A renormalized lower bound for a spin-½ chain with XXZ, ZXX and X terms

Each site n ∈ ℤ has a spin ½, with Pauli matrices Xₙ, Yₙ, Zₙ, and

H = Σₙ [−XₙXₙ₊₁Zₙ₊₂ − ZₙXₙ₊₁Xₙ₊₂ + 1.5 Xₙ].

Bound the ground-state energy per site, e, by consistent marginals that a matrix-product tensor compresses.

Bounds are rounded outwards (lower ones down, upper ones up). Gaps come from the printed numbers.

Take the matrix-product state with A(↑) = [[10, 2], [−2, 2]] and A(↓) = [[−6, 3], [−3, −5]]. On the entries 11, 12, 22 of a symmetric M, its transfer map M → ΣAMAᵀ is [[136, 4, 13], [−2, 37, −11], [13, 22, 29]], with leading eigenvalue 137.34. Contracting with the left and right fixed points [[0.898, 0.029], [0.029, 0.102]] and [[0.898, −0.029], [−0.029, 0.102]] (shown rounded) gives ⟨XₙXₙ₊₁Zₙ₊₂⟩ = 0.4182, ⟨ZₙXₙ₊₁Xₙ₊₂⟩ = 0.4182 and ⟨Xₙ⟩ = −0.8627, so e ≤ −2.1304. Bond dimension χ = 32 gives e ≤ −2.161550. The best product state found has −2.057349, which puts the correlation energy at about 0.104201. Gaps to −2.161550, in brackets below, are fractions of that.

Minimizing the energy over density matrices of a window whose left and right marginals agree gives e ≥ −2.50001 on 3 sites (325%), −2.277 on 4 (111%), −2.177 on 5 (15%), −2.1662 on 6 (4.5%) and −2.1658 on 7 (4.1%), the last in 3 s.

Beyond six sites, keep only ω = (1⊗W⊗1)ρ(1⊗W⊗1)ᵀ, of side 4χ², where W sends the inner spins to the product of their matrices: ↑↑ → [[96, 24], [−24, 0]], ↑↓ → [[−66, 20], [6, −16]], ↓↑ → [[−66, −6], [−20, −16]], ↓↓ → [[27, −33], [33, 16]], and so on. If R and L multiply in one more spin's matrix on the right and on the left, the next length's ω′ ⪰ 0 has tr_right ω′ = (1⊗R)ω(1⊗R)ᵀ and tr_left ω′ = (L⊗1)ω(L⊗1)ᵀ. The true state meets all these conditions whatever the tensor, so each entry below is a lower bound on e. A column ends when it stalls, closes the gap or grows costly.

sites | side of ρ | the tensor above | a χ = 3 tensor with energy −2.16114 | a χ = 4 tensor with energy −2.16130
8 | 256 | −2.1660 (4.3%), 0.5 s | −2.16207 (0.50%), 1 s | −2.16200 (0.43%), 5 s
12 | 4096 | −2.1656 (3.9%), 0.7 s | −2.16167 (0.12%), 3 s | −2.161605 (0.053%), 15 s
16 | 65536 | −2.1655 (3.8%), 1 s | −2.16166 (0.11%), 4 s | −2.161592 (0.040%), 29 s
24 | 2²⁴ | not run | −2.16166 (0.11%), 7 s | −2.161591 (0.039%), 68 s

Compression leaves a gap of 0.000041 at best in this table, 104 times smaller than the 0.004250 of seven full sites. A random χ = 2 tensor gives −2.1652 (3.5%) on 12 sites, which beats the tensor above there. Altogether −2.161591 ≤ e ≤ −2.161550. The lower bound comes from the table's entry for 24 sites and χ = 4, and the upper from the state with χ = 32, by separate certificates that are not printed.

uncertified mean | optimum on 24 sites, χ = 4 | a trial state of large χ
XₙXₙ₊₁Zₙ₊₂ | 0.4464 | 0.4463
ZₙXₙ₊₁Xₙ₊₂ | 0.4464 | 0.4463
Xₙ | −0.8459 | −0.8459